Eleven impenetrable particles of unequal masses

Point particles of masses 3, 4, 4, 6, 4, 3, 2, 4, 4, 2 and 4 keep that order in a hard box of length 1. H = −Σ(1/mᵢ)∂ᵢ², and ψ vanishes at every contact, so this is a billiard in an 11-simplex. Bound its ground energy E, in units of π².

Bounds are rounded outwards (lower ones down, upper ones up). Percentages come from the printed bounds.

Equal masses m are free fermions with E = 506/m, and adding mass lowers E, so 253/3 ≤ E ≤ 253.

Let s₀, …, s₁₁ be the gaps. Their product φ is positive, and its local energy Hφ/φ, whose minimum is a lower bound (Barta), is 2/(3s₀s₁) + 1/(2s₁s₂) + 1/(2s₂s₃) + 1/(3s₃s₄) + 1/(2s₄s₅) + 2/(3s₅s₆) + 1/(s₆s₇) + 1/(2s₇s₈) + 1/(2s₈s₉) + 1/(s₉s₁₀) + 1/(2s₁₀s₁₁). Apply AM–GM with the weights (8, 5, 6, 4, 6, 6, 7, 5, 5, 7, 7)/66. The resulting monomial is least at s = (8, 13, 11, 10, 10, 12, 13, 12, 10, 12, 14, 7)/132, so π²E ≥ 8×66³/(7⁷·8⁸·10³⁰·11¹¹·12³⁶·13²⁶·14²⁸·18⁶·20¹⁵·24²⁴·28⁷)^(1/66), or E ≥ 91.47.

Dropping the kinetic energy of every (k + 1)-th particle turns it into a wall that may stand anywhere. A block between walls costs e/length², and by Hölder the blocks together cost at least (Σ∛e)³. Unequal blocks are triangles and tetrahedra, certified by finite elements. Their e and all cube roots are rounded down.

k | frozen particles | blocks' masses and e | cost
1 | 1, 3, 5, 7, 9, 11 | (4) 1/4; (6) 1/6; (3) 1/3; (4) 1/4; (2) 1/2 | (0.629 + 0.550 + 0.693 + 0.629 + 0.793)³ ≥ 35.74
1 | 2, 4, 6, 8, 10 | (3) 1/3; (4) 1/4; (4) 1/4; (2) 1/2; (4) 1/4; (4) 1/4 | (0.693 + 0.629 + 0.629 + 0.793 + 0.629 + 0.629)³ ≥ 64.09
2 | 1, 4, 7, 10 | (4, 4) 5/4; (4, 3) 1.450; (4, 4) 5/4; (4) 1/4 | (1.077 + 1.131 + 1.077 + 0.629)³ ≥ 59.96
2 | 2, 5, 8, 11 | (3) 1/3; (4, 6) 1.031; (3, 2) 2.062; (4, 2) 1.821 | (0.693 + 1.010 + 1.272 + 1.221)³ ≥ 73.87
2 | 3, 6, 9 | (3, 4) 1.450; (6, 4) 1.031; (2, 4) 1.821; (2, 4) 1.821 | (1.131 + 1.010 + 1.221 + 1.221)³ ≥ 96.26
3 | 1, 5, 9 | (4, 4, 6) 3.062; (3, 2, 4) 4.873; (2, 4) 1.821 | (1.452 + 1.695 + 1.221)³ ≥ 83.33
3 | 2, 6, 10 | (3) 1/3; (4, 6, 4) 3.132; (2, 4, 4) 4.581; (4) 1/4 | (0.693 + 1.463 + 1.660 + 0.629)³ ≥ 87.82
3 | 3, 7, 11 | (3, 4) 1.450; (6, 4, 3) 3.419; (4, 4, 2) 4.581 | (1.131 + 1.506 + 1.660)³ ≥ 79.34
3 | 4, 8 | (3, 4, 4) 3.888; (4, 3, 2) 4.953; (4, 2, 4) 4.446 | (1.572 + 1.704 + 1.644)³ ≥ 119.0

Each particle moves in k of its k + 1 rows, so E ≥ 35.74 + 64.09 ≥ 99.83, E ≥ (59.96 + 73.87 + 96.26)/2 ≥ 115.0 and E ≥ (83.33 + 87.82 + 79.34 + 119.0)/3 ≥ 123.1. From above, try Πsᵃ, with a power a for each gap.

gap | adjacent Σ1/m | a | Σ(1/m)/(2a − 1) | mean s
s₀ | 1/3 | 5/4 | 2/9 | 3.5/49 = 0.071
s₁ | 1/3 + 1/4 = 7/12 | 3/2 | 7/24 | 4/49 = 0.082
s₂ | 1/4 + 1/4 = 1/2 | 3/2 | 1/4 | 4/49 = 0.082
s₃ | 1/4 + 1/6 = 5/12 | 3/2 | 5/24 | 4/49 = 0.082
s₄ | 1/6 + 1/4 = 5/12 | 3/2 | 5/24 | 4/49 = 0.082
s₅ | 1/4 + 1/3 = 7/12 | 3/2 | 7/24 | 4/49 = 0.082
s₆ | 1/3 + 1/2 = 5/6 | 7/4 | 1/3 | 4.5/49 = 0.092
s₇ | 1/2 + 1/4 = 3/4 | 7/4 | 3/10 | 4.5/49 = 0.092
s₈ | 1/4 + 1/4 = 1/2 | 3/2 | 1/4 | 4/49 = 0.082
s₉ | 1/4 + 1/2 = 3/4 | 7/4 | 3/10 | 4.5/49 = 0.092
s₁₀ | 1/2 + 1/4 = 3/4 | 7/4 | 3/10 | 4.5/49 = 0.092
s₁₁ | 1/4 | 5/4 | 1/6 | 3.5/49 = 0.071

With Σ(2a + 1) = 49 and the fourth column's sum, Dirichlet's integral gives π²E ≤ 48×47×(281/90)/4. A polynomial factor improves on it:

degree | terms | E ≤ | excess over 123.1 | time
0 | 1 | 178.5 | 45% | 5 ms
1 | 12 | 177.1 | 44% | 6 ms
2 | 78 | 164.7 | 34% | 10 ms
3 | 364 | 161.5 | 31% | 0.3 s

So 123.1 ≤ E ≤ 161.5, where the lower bound is that of k = 3. The last trial state has the mean gaps (0.070, 0.085, 0.081, 0.077, 0.077, 0.086, 0.097, 0.094, 0.082, 0.093, 0.093, 0.065).